# Decoupling the two spins with squares of Cholesky vectors: one B–C π bond and two C–H σ bonds of the molecule B=C with its B–C bond stretched to 1.60 Å

The molecule CH₃B (SMILES B=C), with its B–C bond stretched from 1.38 to 1.60 Å. Bond lengths in Å: C–H4, C–H5 1.08. We keep 6 electrons in 6 delocalized RHF/6-31G* orbitals, named by their main parts, and freeze the other 8. Filled in the mean field: 1 = σ(C–H4) + σ(C–H5), 2 = σ(C–H4) − σ(C–H5), 3 = π(B–C). Empty: 4 = π*(B–C), 5 = σ*(C–H4) + σ*(C–H5), 6 = σ*(C–H4) − σ*(C–H5). The exchange integrals (pq|pq) listed below are rounded up, to keep the repulsion positive.

H = Σ h_pq E_pq + ½ Σ (pq|rs) (E_pq E_rs − δ_qr E_ps), where E_pq = a†_p↑ a_q↑ + a†_p↓ a_q↓. It is defined by these rounded integrals, in millihartree, with h_pq = h_qp and (pq|rs) = (qp|rs) = (rs|pq). Any others are zero.
h11 = −3012, h22 = −2699, h33 = −2129, h44 = −1853, h55 = −1978, h66 = −1962, h15 = −344, h26 = −262, h34 = 498
(11|11) = 601, (11|22) = 529, (11|33) = 372, (11|44) = 359, (11|55) = 559, (11|66) = 522, (22|22) = 519, (22|33) = 365, (22|44) = 349, (22|55) = 503, (22|66) = 520, (33|33) = 404, (33|44) = 400, (33|55) = 353, (33|66) = 379, (44|44) = 427, (44|55) = 342, (44|66) = 363, (55|55) = 556, (55|66) = 514, (66|66) = 556
(12|12) = 144, (13|13) = 30, (14|14) = 32, (15|15) = 114, (16|16) = 53, (23|23) = 13, (24|24) = 10, (25|25) = 70, (26|26) = 115, (34|34) = 122, (35|35) = 18, (36|36) = 10, (45|45) = 23, (46|46) = 9, (56|56) = 113
(11|15) = 89, (11|26) = 26, (11|34) = −136, (22|15) = 40, (22|26) = 37, (22|34) = −111, (33|15) = 68, (33|26) = 75, (33|34) = −45, (44|15) = 72, (44|26) = 75, (44|34) = −12, (55|15) = 66, (55|26) = 7, (55|34) = −126, (66|15) = 45, (66|26) = 55, (66|34) = −119
(12|16) = −31, (12|25) = −58, (12|56) = 114, (13|14) = −30, (13|35) = 20, (13|45) = −23, (14|35) = −21, (14|45) = 24, (15|26) = 81, (15|34) = −47, (16|25) = 54, (16|56) = −44, (23|24) = −10, (23|36) = 8, (23|46) = −7, (24|36) = −7, (24|46) = 7, (25|56) = −67, (26|34) = −30, (35|45) = −19, (36|46) = −8

Proved bounds are rounded outwards, and the gaps between them come from the printed numbers. Means, estimates and other approximate numbers below are rounded one at a time, so a list of them can miss its exact total in the last digit, and one that shows as zero may just be small. The bounds and gains that are used to compare choices come from unrounded coefficients, so a proof with rounded ones can differ from them. Choices that are combined are tuned again together, so their gains do not simply add.

The aim is to bound the lowest energy E of 6 electrons from below. Every level has a state with three electrons of each spin. One spin then has 20 states, against 400 for both together. So the plan is to pay for the repulsion between opposite spins with squares, and to solve what is left for each spin exactly.

## A trial state

H is small enough to diagonalize numerically, so we use the ground state and its energy to choose a short trial state, allowing up to seven configurations and 26 determinants in all. For an upper bound, mix these configurations, where |↑↓20↑↓⟩ means a†_1↑ a†_2↓ a†_3↑ a†_3↓ a†_5↑ a†_6↓ acting on the vacuum, and so on:
φ1 = |222000⟩
φ2 = |220200⟩
φ3 = |↑↓20↑↓⟩ − |↑↓20↓↑⟩ − |↓↑20↑↓⟩ + |↓↑20↓↑⟩
φ4 = |202002⟩
φ5 = |022020⟩
φ6 = |↑2↓↑↓0⟩ − |↑2↓↓↑0⟩ − |↓2↑↑↓0⟩ + |↓2↑↓↑0⟩
φ7 = |202020⟩
The determinant |222000⟩ has the energy −2·3012 − 2·2699 − 2·2129 + 601 + 519 + 404 + 4·529 + 4·372 + 4·365 − 2·144 − 2·30 − 2·13 = −9466. By the Slater–Condon rules, the lower triangle of ⟨φi|H + 9466|φj⟩ is
φ1: 0
φ2: 122, 461
φ3: −270, 0, 8224
φ4: 115, 0, 294, 1727
φ5: 114, 0, 294, 0, 2015
φ6: 136, 2, −32, 0, 2, 4660
φ7: 70, 0, 348, 113, 144, 0, 1601
Take ψ = 100 φ1 − 23 φ2 + 4 φ3 − 7 φ4 − 6 φ5 − 3 φ6 − 4 φ7. Then ⟨ψ|H + 9466|ψ⟩ = −639784 and ⟨ψ|ψ⟩ = 10730, so E ≤ −9466 − 639784/10730 ≤ −9525.6.

## The repulsion between the spins

For one spin, let δn1 be the occupation of orbital 1 less its value in φ1, let T12 = a†_1 a_2 + a†_2 a_1, and so on, and let X_pq be δn_p for p = q and T_pq for p < q. Then
H = −4056 + H↑ + H↓ + C, with C = Σ (pq|rs) X_pq↑ X_rs↓.
Here H↑ has all the terms that act only on up electrons, along with the mean field of the down electrons in φ1, and likewise H↓. Eliminate δn6, since the δn add up to zero, and factorize C by Cholesky's method, each time taking the largest remaining diagonal element among the T that excite φ1. Stop at a limit of seven vectors. With the vectors rounded, and their weights lowered to keep the rest positive,
C = 120 L1↑ L1↓ + 105 L2↑ L2↓ + 69 L3↑ L3↓ + 52 L4↑ L4↓ + 31 L5↑ L5↓ + 12 L6↑ L6↓ + 9 L7↑ L7↓ + C′
L1 = T34 − 0.14 δn1 + 0.07 δn2 + 0.61 δn3 + 0.88 δn4 − 0.06 δn5 − 0.39 T15 − 0.25 T26
L2 = T26 − 0.31 δn1 − 0.15 δn2 + 0.36 δn3 + 0.43 δn4 − 0.46 δn5 + 0.64 T15
L3 = T25 − 0.83 T12 + 0.77 T16 − 0.96 T56
L4 = T15 + 1.11 δn1 + 0.16 δn2 + 0.52 δn3 + 0.74 δn4 + 0.93 δn5 + 0.04 T26
L5 = T14 − 0.94 T13 − 0.66 T35 + 0.75 T45
L6 = T16 + 1.08 T12 + 0.07 T25 + 0.58 T56
L7 = T24 − T23 − 0.7 T36 + 0.7 T46
Exact elimination shows that the matrix of C′ is positive too, so C′ is a sum of more such terms.

## The plain squares

The square (L↑ + L↓)² shows that L↑ L↓ ≥ −½ L↑² − ½ L↓². Using this for every term cancels the repulsion within each spin too, and leaves each spin the one-electron operator
F = −2977 − 495 δn1 − 308.5 δn2 − 145.5 δn3 + 51.5 δn4 + 405 δn5 + 452 δn6 + 1.5 T15 + 9.5 T26 − 24 T34
Its lowest eigenvalue, rounded down and checked in exact arithmetic, gives Onsager's bound, E ≥ −4056 − 2·2980.1 = −10016.2, which is about 490.6 below the upper bound. In φ1, each T_ia from a filled to an empty orbital has ⟨T_ia²⟩ = 1, so these squares have the mean Σ (ia|ia) = 32 + 114 + 53 + 10 + 70 + 115 + 122 + 18 + 10 = 544.

## Squares that nearly vanish

Let A be the anti-Hermitian partner of L, with a†_i a_a − a†_a a_i in place of each such T_ia, and no other terms. Then L + A annihilates φ1. For any w > 0 and any y,
w |L↑ + y A↑ + L↓/4w|² = ½ L↑ L↓ + w |L↑ + y A↑|² + L↓²/16w,
where |B|² = B†B, and the same square with the spins exchanged pays for the other half. The plain square has w = ¼ and y = 0. With y near 1, a larger w lowers φ1 less, but lowers the state that L excites more. Suppose that L has the weight K, and that the state excited by its first T lies Δ above φ1 in F. If nothing else mattered, the best values would be w = √(Δ² + K²)/4K and y = Δ/√(Δ² + K²), and would raise the bound by K + Δ − √(Δ² + K²).

That estimate takes each vector alone, and ignores all other states and terms. The last column is what each really adds to those above it, with every w and y tuned (computed, not proved).

| vector | K | Δ | estimated w | estimated gain | computed gain |
| --- | --- | --- | --- | --- | --- |
| L1 | 120 | 197 | 0.5 | 86.3 | 90.3 |
| L2 | 105 | 760.5 | 1.8 | 97.8 | 120.5 |
| L3 | 69 | 713.5 | 2.6 | 65.7 | 106.1 |
| L4 | 52 | 900 | 4.3 | 50.5 | 42.2 |
| L5 | 31 | 546.5 | 4.4 | 30.1 | 41.4 |
| L6 | 12 | 947 | 19.7 | 11.9 | 10.8 |
| L7 | 9 | 360 | 10.0 | 8.9 | 12.5 |

Treat L1, L2, L3, L4, L5, L6 and L7, and keep the plain squares for the rest. Each spin is then left with the matrix F − Σ K (w |L + y A|² + L²/16w − ½ L²). Rounding can spoil the best w and y, so for a proof we tune them three times, with different safety margins, and keep the best rounded set.
Tuning gives (w, y) = (0.37, 0.75) for L1, (w, y) = (1.04, 0.96) for L2, (w, y) = (1.34, 1.01) for L3, (w, y) = (1.1, 0.98) for L4, (w, y) = (0.73, 1.13) for L5, (w, y) = (1.31, 1.01) for L6 and (w, y) = (0.8, 1.2) for L7. With one spin's occupations written in a row, the lowest diagonal elements of its matrix are then about
111000: −2766, 110100: −2747, 101100: −2670, 101010: −2680, 100110: −2713, 001110: −2642, 001011: −2655, 000111: −2744
Its lowest eigenvector has a weight of about 0.88 on the mean field, and its lowest eigenvalue is at least −2768.3. So E ≥ −4056 − 2·2768.3 = −9592.6.

The lower bound is at most 67.0 below the upper bound. Evaluating each nonnegative part in ψ shows where that slack lies.

| part | slack |
| --- | --- |
| the squares for L1 | 11.9 |
| the squares for L2 | 2.4 |
| the squares for L3 | 2.9 |
| the squares for L4 | 3.4 |
| the squares for L5 | 8.8 |
| the squares for L6 | 1.5 |
| the squares for L7 | 4.1 |
| the plain squares for the rest of C | 20.9 |
| each spin's matrix, above its lowest eigenvalue | 11.1 |

We also tried measuring each X in the squares from a new centre, found by a numerical search. A proof with the new centres raises the bound by only about 8.2, so keep the simpler one.

## Result

So −9592.6 ≤ E ≤ −9525.6 is proved for this Hamiltonian. The window is 67.0 millihartree wide, against the 59.6 by which the upper bound lies below the mean-field determinant. Diagonalizing in floating point gives E ≈ −9531.9, which isn't part of the proof.

# The same method for 6 electrons in 6 orbitals of the molecule B=C with its B–C bond stretched to 2.85 Å

The molecule CH₃B (SMILES B=C), with its B–C bond stretched from 1.38 to 2.85 Å. Bond lengths in Å: C–H4, C–H5 1.08. We keep 6 electrons in 6 delocalized RHF/6-31G* orbitals, named by their main parts, and freeze the other 8. Filled in the mean field: 1 = σ(C–H4) + σ(C–H5), 2 = σ(C–H4) − σ(C–H5), 3 = p(C). Empty: 4 = p(B), 5 = σ*(C–H4) + σ*(C–H5), 6 = σ*(C–H4) − σ*(C–H5). The exchange integrals (pq|pq) listed below are rounded up, to keep the repulsion positive.

H = Σ h_pq E_pq + ½ Σ (pq|rs) (E_pq E_rs − δ_qr E_ps), where E_pq = a†_p↑ a_q↑ + a†_p↓ a_q↓. It is defined by these rounded integrals, in units of 5 millihartree, with h_pq = h_qp and (pq|rs) = (qp|rs) = (rs|pq). Any others are zero.
h11 = −639, h22 = −567, h33 = −513, h44 = −190, h55 = −416, h66 = −423, h15 = −71, h26 = −62, h34 = 41
(11|11) = 113, (11|22) = 106, (11|33) = 99, (11|44) = 34, (11|55) = 102, (11|66) = 105, (22|22) = 106, (22|33) = 90, (22|44) = 33, (22|55) = 99, (22|66) = 104, (33|33) = 105, (33|44) = 37, (33|55) = 87, (33|66) = 92, (44|44) = 95, (44|55) = 31, (44|66) = 34, (55|55) = 102, (55|66) = 100, (66|66) = 110
(12|12) = 30, (13|13) = 16, (14|14) = 1, (15|15) = 19, (16|16) = 11, (23|23) = 4, (24|24) = 1, (25|25) = 16, (26|26) = 24, (34|34) = 3, (35|35) = 8, (36|36) = 4, (45|45) = 1, (56|56) = 27
(11|15) = 15, (11|26) = 10, (11|34) = −9, (22|15) = 7, (22|26) = 7, (22|34) = −8, (33|15) = 21, (33|26) = 19, (33|34) = −10, (44|15) = 3, (44|26) = 4, (44|34) = 6, (55|15) = 5, (55|26) = −1, (55|34) = −8, (66|15) = 9, (66|26) = 11, (66|34) = −8
(12|16) = −1, (12|25) = −12, (12|56) = 25, (13|14) = −2, (13|35) = 10, (13|45) = −2, (14|35) = −1, (15|26) = 17, (15|34) = −3, (16|25) = 11, (16|56) = −5, (23|24) = −1, (23|36) = 3, (25|56) = −15, (26|34) = −2, (35|45) = −1

The aim is to bound the lowest energy E of 6 electrons from below. Every level has a state with three electrons of each spin. One spin then has 20 states, against 400 for both together.

## A trial state

H is small enough to diagonalize numerically, so we use the ground state and its energy to choose a short trial state, allowing up to seven configurations and 26 determinants in all. For an upper bound, mix these configurations, where |↑↓20↑↓⟩ means a†_1↑ a†_2↓ a†_3↑ a†_3↓ a†_5↑ a†_6↓ acting on the vacuum, and so on:
φ1 = |222000⟩
φ2 = |↑↓20↑↓⟩ − |↑↓20↓↑⟩ − |↓↑20↑↓⟩ + |↓↑20↓↑⟩
φ3 = |202002⟩
φ4 = |022020⟩
φ5 = |202020⟩
φ6 = |022002⟩
φ7 = |220020⟩
The determinant |222000⟩ has the energy −2·639 − 2·567 − 2·513 + 113 + 106 + 105 + 4·106 + 4·99 + 4·90 − 2·30 − 2·16 − 2·4 = −2034. By the Slater–Condon rules, the lower triangle of ⟨φi|H + 2034|φj⟩ is
φ1: 0
φ2: −56, 1640
φ3: 24, 66, 334
φ4: 19, 66, 0, 403
φ5: 16, 78, 27, 30, 284
φ6: 11, 78, 30, 27, 0, 429
φ7: 8, 0, 0, 16, 4, 0, 209
Take ψ = 100 φ1 + 4 φ2 − 7 φ3 − 5 φ4 − 5 φ5 − 2 φ6 − 3 φ7. Then ⟨ψ|H + 2034|ψ⟩ = −64556 and ⟨ψ|ψ⟩ = 10176, so E ≤ −2034 − 64556/10176 ≤ −2040.34.

## The repulsion between the spins

For one spin, let δn1 be the occupation of orbital 1 less its value in φ1, let T12 = a†_1 a_2 + a†_2 a_1, and so on, and let X_pq be δn_p for p = q and T_pq for p < q. Then
H = −914 + H↑ + H↓ + C, with C = Σ (pq|rs) X_pq↑ X_rs↓.
Eliminate δn6, since the δn add up to zero, and factorize C by Cholesky's method, each time taking the largest remaining diagonal element among the T that excite φ1. Stop at a limit of seven vectors. With the vectors rounded, and their weights lowered to keep the rest positive,
C = 23.8 L1↑ L1↓ + 15.9 L2↑ L2↓ + 7.9 L3↑ L3↓ + 6.9 L4↑ L4↓ + 3.9 L5↑ L5↓ + 3.4 L6↑ L6↓ + 2.4 L7↑ L7↓ + C′
L1 = T26 − 0.04 δn1 − 0.17 δn2 + 0.33 δn3 − 0.29 δn4 − 0.5 δn5 + 0.71 T15 − 0.08 T34
L2 = T25 − 0.75 T12 + 0.69 T16 − 0.94 T56
L3 = T35 + 1.25 T13 − 0.13 T14 − 0.13 T45
L4 = T15 + 0.95 δn1 + 0.12 δn2 + 0.92 δn3 − 0.16 δn4 + 0.64 δn5 + 0.01 T26 − 0.24 T34
L5 = T36 + 0.75 T23
L6 = T16 + 2.11 T12 + 0.01 T25 + 1.55 T56
L7 = T34 + 0.2 δn1 − 0.05 δn2 + 0.06 δn3 + 5.38 δn4 + 0.04 δn5 − 0.03 T26
Exact elimination shows that the matrix of C′ is positive too, so C′ is a sum of more such terms.

## The plain squares

The square (L↑ + L↓)² shows that L↑ L↓ ≥ −½ L↑² − ½ L↓². Using this for every term cancels the repulsion within each spin too, and leaves each spin the one-electron operator
F = −603.5 − 98 δn1 − 53.5 δn2 + 5 δn3 − 32.5 δn4 + 73.5 δn5 + 91 δn6 + 8.5 T15 + 7.5 T26 − 9 T34
Its lowest eigenvalue, rounded down and checked in exact arithmetic, gives Onsager's bound, E ≥ −914 − 2·643.86 = −2201.72, which is about 161.38 below the upper bound. In φ1, each T_ia from a filled to an empty orbital has ⟨T_ia²⟩ = 1, so these squares have the mean Σ (ia|ia) = 1 + 19 + 11 + 1 + 16 + 24 + 3 + 8 + 4 = 87.

## Squares that nearly vanish

The last column is what each really adds to those above it, with every w and y tuned (computed, not proved).

| vector | K | Δ | estimated w | estimated gain | computed gain |
| --- | --- | --- | --- | --- | --- |
| L1 | 23.8 | 144.5 | 1.5 | 21.85 | 21.62 |
| L2 | 15.9 | 127 | 2.0 | 14.91 | 22.58 |
| L3 | 7.9 | 68.5 | 2.2 | 7.45 | 0.68 |
| L4 | 6.9 | 171.5 | 6.2 | 6.76 | 3.62 |
| L5 | 3.9 | 86 | 5.5 | 3.81 | 0.47 |
| L6 | 3.4 | 189 | 13.9 | 3.37 | 3.12 |
| L7 | 2.4 | −37.5 | no room | no room | 0.00 |

Treat L1, L2 and L4, and keep the plain squares for the rest.
Tuning gives (w, y) = (0.41, 0.97) for L1, (w, y) = (1.33, 1.01) for L2 and (w, y) = (0.31, 0.94) for L4. With one spin's occupations written in a row, the lowest diagonal elements of its matrix are then about
111000: −578.2, 110100: −617.1, 101100: −580.7, 011100: −530.6, 110010: −536.7, 101010: −571.5, 100110: −610.9, 100101: −541.0
Its lowest eigenvector has a weight of about 0.00 on the mean field, and its lowest eigenvalue is at least −620. So E ≥ −914 − 2·620 = −2154.

The lower bound is at most 113.66 below the upper bound.

| part | slack |
| --- | --- |
| the squares for L1 | 5.14 |
| the squares for L2 | 0.26 |
| the squares for L4 | 2.34 |
| the plain squares for the rest of C | 20.14 |
| each spin's matrix, above its lowest eigenvalue | 85.78 |

## Recentring

Each spin can now move away from the mean field without paying for the repulsion between the two spins' displacements. To make it pay, measure each X from a new centre x. Then
C = Σ (pq|rs) [(X↑ − x)_pq (X↓ − x)_rs + x_pq (X↑ + X↓ − x)_rs].
Treat the first term as before, with the same A, and give each spin its own linear term and half of the constant. The best centres are the means of the X in the lowest state, or mixture of states, that results.

In the present eigenvector, the largest means are about −0.94 for δn2, −0.96 for δn3 and 0.96 for δn4. With every vector treated, and the centres tuned to suit, going back to the plain square would lose about 4.46 for L3, 2.31 for L5, 2.87 for L6 and 2.21 for L7 (computed, not proved). So treat L3, L5, L6 and L7 too. For that choice, a numerical search leads to the centres −0.02 for δn2, −0.21 for δn3, 0.21 for δn4, 0.01 for δn5, 0.01 for δn6, 0.01 for T15, 0.05 for T26 and −0.08 for T34.
Tuning gives (w, y) = (0.65, 0.94) for L1, (w, y) = (1.11, 1) for L2, (w, y) = (0.41, 0.98) for L3, (w, y) = (0.47, 0.94) for L4, (w, y) = (0.73, 0.98) for L5, (w, y) = (0.9, 0.96) for L6 and (w, y) = (0.25, 0.42) for L7. With one spin's occupations written in a row, the lowest diagonal elements of its matrix are then about
111000: −574.5, 110100: −573.8, 101100: −538.7, 110010: −550.8, 101010: −565.6, 100110: −572.2, 100101: −533.4, 100011: −540.0
Its lowest eigenvector has a weight of about 0.82 on the mean field, and its lowest eigenvalue is at least −574.75. So E ≥ −914 − 2·574.75 = −2063.5.

The lower bound is at most 23.16 below the upper bound.

| part | slack |
| --- | --- |
| the squares for L1 | 2.11 |
| the squares for L2 | 0.41 |
| the squares for L3 | 2.12 |
| the squares for L4 | 1.95 |
| the squares for L5 | 0.71 |
| the squares for L6 | 0.50 |
| the squares for L7 | 6.77 |
| the plain squares for the rest of C | 6.51 |
| each spin's matrix, above its lowest eigenvalue | 2.08 |

## Result

So −2063.50 ≤ E ≤ −2040.34 is proved for this Hamiltonian. The window is 23.16 wide (about 116 millihartree), against the 6.34 by which the upper bound lies below the mean-field determinant. Diagonalizing in floating point gives E ≈ −2040.93, which isn't part of the proof.

# The same method for 6 electrons in 5 orbitals of acrylamide with its C2–C3 bond stretched to 1.70 Å

Acrylamide (C₃H₅NO, SMILES C=CC(N)=O, with its heavy atoms numbered from the left), with its C2–C3 bond stretched from 1.49 to 1.70 Å. Bond lengths in Å: C3–O 1.21. We keep 6 electrons in 5 localized RHF/6-31G orbitals, and freeze the other 32. Filled in the mean field: 1 = π(C3–O), 2 = p(N), 3 = σ(C2–C3). Empty: 4 = σ*(C2–C3), 5 = π*(C3–O). The exchange integrals (pq|pq) listed below are rounded up, to keep the repulsion positive.

H = Σ h_pq E_pq + ½ Σ (pq|rs) (E_pq E_rs − δ_qr E_ps), where E_pq = a†_p↑ a_q↑ + a†_p↓ a_q↓. It is defined by these rounded integrals, in millihartree, with h_pq = h_qp and (pq|rs) = (qp|rs) = (rs|pq). Any others are zero.
h11 = −2275, h22 = −2158, h33 = −2544, h44 = −1809, h55 = −2062, h12 = −111, h15 = −129, h25 = −91, h34 = 257
(11|11) = 608, (11|22) = 265, (11|33) = 326, (11|44) = 340, (11|55) = 487, (22|22) = 598, (22|33) = 284, (22|44) = 283, (22|55) = 365, (33|33) = 641, (33|44) = 598, (33|55) = 422, (44|44) = 603, (44|55) = 427, (55|55) = 531
(12|12) = 11, (13|13) = 10, (14|14) = 8, (15|15) = 136, (23|23) = 4, (24|24) = 3, (25|25) = 62, (34|34) = 157, (35|35) = 29, (45|45) = 26
(11|12) = −15, (11|15) = −111, (11|25) = 65, (11|34) = −73, (22|15) = 52, (22|25) = −97, (22|34) = −52, (33|12) = 27, (33|15) = 81, (33|25) = 49, (33|34) = −18, (44|12) = 25, (44|15) = 70, (44|25) = 49, (44|34) = −5, (55|12) = 15, (55|15) = 25, (55|25) = 51, (55|34) = −109
(12|15) = 33, (12|25) = 10, (12|34) = −11, (13|14) = −7, (13|23) = 5, (13|24) = −4, (13|35) = 16, (13|45) = −14, (14|23) = −4, (14|24) = 3, (14|35) = −13, (14|45) = 12, (15|34) = −32, (23|24) = −2, (23|35) = 9, (23|45) = −8, (24|35) = −7, (24|45) = 7, (25|34) = −20, (35|45) = −25

The aim is to bound the lowest energy E of 6 electrons from below. Every level has a state with three electrons of each spin. One spin then has 10 states, against 100 for both together.

## A trial state

H is small enough to diagonalize numerically, so we use the ground state and its energy to choose a short trial state, allowing up to seven configurations and 26 determinants in all. For an upper bound, mix these configurations, where |↑220↓⟩ means a†_1↑ a†_2↑ a†_2↓ a†_3↑ a†_3↓ a†_5↓ acting on the vacuum, and so on:
φ1 = |22200⟩
φ2 = |02202⟩
φ3 = |22020⟩
φ4 = |20202⟩
φ5 = |↑2↓↑↓⟩ − |↑2↓↓↑⟩ − |↓2↑↑↓⟩ + |↓2↑↓↑⟩
φ6 = |↑220↓⟩ − |↓220↑⟩
φ7 = |2↑↑↓↓⟩ − 2|2↑↓↑↓⟩ + |2↑↓↓↑⟩ + |2↓↑↑↓⟩ − 2|2↓↑↓↑⟩ + |2↓↓↑↑⟩
The determinant |22200⟩ has the energy −2·2275 − 2·2158 − 2·2544 + 608 + 598 + 641 + 4·265 + 4·326 + 4·284 − 2·11 − 2·10 − 2·4 = −8657. By the Slater–Condon rules, the lower triangle of ⟨φi|H + 8657|φj⟩ is
φ1: 0
φ2: 136, 993
φ3: 157, 0, 1490
φ4: 62, 11, 0, 1265
φ5: 90, 8, 8, 0, 4136
φ6: 0, 272, 0, −20, 112, 1100
φ7: −120, 0, −72, −72, −414, 66, 15414
Take ψ = 200 φ1 − 28 φ2 − 20 φ3 − 9 φ4 − 4 φ5 + 7 φ6 + φ7. Then ⟨ψ|H + 8657|ψ⟩ = −1675281 and ⟨ψ|ψ⟩ = 41439, so E ≤ −8657 − 1675281/41439 ≤ −8697.4.

## The repulsion between the spins

For one spin, let δn1 be the occupation of orbital 1 less its value in φ1, let T12 = a†_1 a_2 + a†_2 a_1, and so on, and let X_pq be δn_p for p = q and T_pq for p < q. Then
H = −3597 + H↑ + H↓ + C, with C = Σ (pq|rs) X_pq↑ X_rs↓.
Eliminate δn5, since the δn add up to zero, and factorize C by Cholesky's method, each time taking the largest remaining diagonal element among the T that excite φ1. Stop when that element is 2 millihartree or less. With the vectors rounded, and their weights lowered to keep the rest positive,
C = 156 L1↑ L1↓ + 128 L2↑ L2↓ + 58 L3↑ L3↓ + 28 L4↑ L4↓ + 2 L5↑ L5↓ + C′
L1 = T34 + 0.23 δn1 + 0.36 δn2 + 0.58 δn3 + 0.66 δn4 − 0.07 T12 − 0.2 T15 − 0.13 T25
L2 = T15 − 0.99 δn1 + 0.29 δn2 + 0.57 δn3 + 0.51 δn4 + 0.24 T12 − 0.03 T25 − 0.01 T34
L3 = T25 + 0.25 δn1 − 2.36 δn2 + 0.2 δn3 + 0.23 δn4 + 0.16 T12
L4 = T35 + 0.55 T13 − 0.45 T14 + 0.31 T23 − 0.24 T24 − 0.86 T45
L5 = T14 − 0.03 T13 − 0.04 T23 − 0.01 T24 − 0.17 T35 + 0.5 T45
Exact elimination shows that the matrix of C′ is positive too, so C′ is a sum of more such terms.

## The plain squares

The square (L↑ + L↓)² shows that L↑ L↓ ≥ −½ L↑² − ½ L↓². Using this for every term cancels the repulsion within each spin too, and leaves each spin the one-electron operator
F = −2727.5 − 263.5 δn1 − 203 δn2 − 462.5 δn3 + 234.5 δn4 + 94 δn5 − 83.5 T12 − 61 T15 − 58.5 T25 − 0.5 T34
Its lowest eigenvalue, rounded down and checked in exact arithmetic, gives Onsager's bound, E ≥ −3597 − 2·2744.3 = −9085.6, which is about 388.2 below the upper bound. In φ1, each T_ia from a filled to an empty orbital has ⟨T_ia²⟩ = 1, so these squares have the mean Σ (ia|ia) = 8 + 136 + 3 + 62 + 157 + 29 = 395.

## Squares that nearly vanish

The last column is what each really adds to those above it, with every w and y tuned (computed, not proved).

| vector | K | Δ | estimated w | estimated gain | computed gain |
| --- | --- | --- | --- | --- | --- |
| L1 | 156 | 697 | 1.1 | 138.8 | 134.6 |
| L2 | 128 | 357.5 | 0.7 | 105.8 | 94.4 |
| L3 | 58 | 297 | 1.3 | 52.4 | 64.4 |
| L4 | 28 | 556.5 | 5.0 | 27.3 | 26.1 |
| L5 | 2 | 498 | 62.3 | 2.0 | 2.1 |

Treat L1, L2, L3, L4 and L5, and keep the plain squares for the rest.
Tuning gives (w, y) = (0.82, 0.95) for L1, (w, y) = (0.4, 0.99) for L2, (w, y) = (0.44, 0.94) for L3, (w, y) = (0.95, 1.04) for L4 and (w, y) = (1.84, 1.15) for L5. With one spin's occupations written in a row, the lowest diagonal elements of its matrix are then about
11100: −2577, 11010: −2400, 10110: −2288, 11001: −2306, 10101: −2493, 01101: −2506, 10011: −2379, 01011: −2414
Its lowest eigenvector has a weight of about 0.95 on the mean field, and its lowest eigenvalue is at least −2583.6. So E ≥ −3597 − 2·2583.6 = −8764.2.

The lower bound is at most 66.8 below the upper bound.

| part | slack |
| --- | --- |
| the squares for L1 | 4.1 |
| the squares for L2 | 19.5 |
| the squares for L3 | 13.2 |
| the squares for L4 | 4.8 |
| the squares for L5 | 0.3 |
| the plain squares for the rest of C | 8.4 |
| each spin's matrix, above its lowest eigenvalue | 16.6 |
| rounding of the total and of the rows above | −0.1 |

## Recentring

Each spin can now move away from the mean field without paying for the repulsion between the two spins' displacements. To make it pay, measure each X from a new centre x.

In the present eigenvector, the largest means are about 0.36 for T15, 0.20 for T25 and −0.10 for T34. A numerical search leads to the centres −0.06 for δn1, −0.03 for δn2, −0.01 for δn3, 0.01 for δn4, 0.09 for δn5, 0.09 for T12, 0.01 for T15, 0.04 for T25 and 0.04 for T34.
Tuning gives (w, y) = (0.9, 0.94) for L1, (w, y) = (0.46, 0.86) for L2, (w, y) = (0.46, 1) for L3, (w, y) = (1.51, 1.08) for L4 and (w, y) = (1.42, 1.03) for L5. With one spin's occupations written in a row, the lowest diagonal elements of its matrix are then about
11100: −2575, 11010: −2457, 01110: −2277, 11001: −2417, 10101: −2495, 01101: −2507, 10011: −2490, 01011: −2521
Its lowest eigenvector has a weight of about 1.00 on the mean field, and its lowest eigenvalue is at least −2575.9. So E ≥ −3597 − 2·2575.9 = −8748.8.

The lower bound is at most 51.4 below the upper bound.

| part | slack |
| --- | --- |
| the squares for L1 | 3.4 |
| the squares for L2 | 15.7 |
| the squares for L3 | 14.0 |
| the squares for L4 | 4.5 |
| the squares for L5 | 0.2 |
| the plain squares for the rest of C | 8.5 |
| each spin's matrix, above its lowest eigenvalue | 5.1 |

## Result

So −8748.8 ≤ E ≤ −8697.4 is proved for this Hamiltonian. The window is 51.4 millihartree wide, against the 40.4 by which the upper bound lies below the mean-field determinant. Diagonalizing in floating point gives E ≈ −8699.2, which isn't part of the proof.